Extended Bose–Hubbard model on the four-dimensional hypercubic lattice at filling 1/3

Each site of the infinite four-dimensional hypercubic lattice holds any number of bosons, n = b†b. A site has 8 neighbours.
H = −Σ_⟨ij⟩ K_ij + ½ Σ_⟨ij⟩ n_i n_j + Σ u_i, with K_ij = b_i†b_j + h.c. and u = 5n(n − 1).
Bound e, the lowest energy per site at mean density ⟨n⟩ = 1/3.

Bounds and percentage ranges are rounded outwards (lower ends down, upper ends up). Gaps and other percentages come from the printed numbers.

Anderson's bound writes H as a sum of overlapping cluster Hamiltonians h, each at least its lowest level. A chemical potential handles the density: replacing u by v = u + 8n shifts e by 8/3. Each h conserves N = Σ n, so small N can be diagonalized (levels at or near the minimum are rounded down, to certified floors). For the tail of large N, h is bounded by a sum of one-site floors, since ±K_ij ≤ n_i + n_j, and n_i n_j ≥ 0.
A bond has h = −K₁₂ + ½n₁n₂ + (1/8)(v₁ + v₂). On |1, 1⟩, |2, 0⟩ (symmetrized) it is [5/2, −2; −2, 13/4]. For N = 0…2 the lowest levels are 0, −0.0001, 0.84. For whole n the floor is 0.625n² − 0.625n ≥ 0 on each end, so h ≥ 0 for all N. So e ≥ −8/3 + 4 × (−0.0001) ≥ −2.668.

For the star of bonds around a site, let h be 0.56u + 2.62n at the centre, plus the mean of 0.44u + 2.74n − 4K + 2n n_centre over its 8 neighbours. For N = 0…6 the lowest levels are 0, −0.334, −0.469, −0.4736, −0.378, −0.194, 0.068, and none is below 0.408 from there to N = 14. For whole n the floor is 2.8n² − 4.18n ≥ 0.39n − 1.77 on the centre and 0.275n² − 0.4325n ≥ 0.39n − 0.5475 on each of 8 tips, so h ≥ 0.39N − 6.15, which is at least −0.3 from N = 15 on. The stars add up to H with u replaced by u + 5.36n, so e ≥ −134/75 − 0.4736 ≥ −2.261.

Trial states bound e from above. The best Gutzwiller product of one-site states that was found has probabilities P(0), P(1), … ≈ 0.689, 0.288, 0.022, 0.001, <0.001, … with |⟨b⟩| = 0.56. From its unrounded amplitudes, on-site energy 0.2329, neighbours' interaction 0.2222 and hopping −2.5417 give e ≤ −2.086. Products of clusters of 2 sites, holding 1/8 of the bonds, give −2.090. Those of 4 sites, holding 1/4 of the bonds, give −2.094.

In the table, a cluster's bonds first have equal weights within a class, each with its share of its ends. Then each u, n, K_ij and n_i n_j gets its own weight. The chemical potential is optimized for every entry. Sectors up to the listed N are certified one by one, on symmetric states, which hold the lowest level by Perron–Frobenius. Gaps from the reweighted bounds to −2.094 are relative to T = 2.54, the size of the hopping energy in the cluster product.
clusters | sites | N ≤ | states in the largest sector | e ≥ (equal) | e ≥ (reweighted) | gap | seconds
bonds | 2 | 24 | 13 | −2.667 | −2.667 | 23% | 0.05
4-rings | 4 | 5 | 10 | −2.434 | −2.434 | 13% | 0.02
stars | 9 | 15 | 609 | −2.262 | −2.261 | 6.6% | 0.5

For the stars, leaving the weights of n or of u unoptimized gives −2.261 or −2.262. With all weights free, also making equivalent sites agree on every P(n) up to n = 4 adds nothing visible. At the reweighted optimum (−2.261) the 9-site cluster has N = 3, and P(n) ≈ 0.683, 0.300, 0.017, <0.001, … on a site of degree 8, against 0.689, 0.289, 0.021, 0.001, <0.001, … in the cluster product. Thus −2.261 ≤ e ≤ −2.094, and the Gutzwiller bound is too high by 0.31% to 6.9% of T.

With the hopping scaled by s, using reweighted stars:
s | e ≥ | Gutzwiller e ≤ | its largest |⟨b⟩|
1/4 | −0.382 | −0.275 | 0.52
1/2 | −0.987 | −0.847 | 0.55
3/4 | −1.618 | −1.457 | 0.56
5/4 | −2.911 | −2.726 | 0.57
3/2 | −3.565 | −3.372 | 0.57
2 | −4.882 | −4.677 | 0.57
As e is concave in s, the true hopping energy at s = 1 is at least (−4.882 + 2.094)/1 = −2.788 and at most (−2.094 + 0.382)/0.75 < −2.282.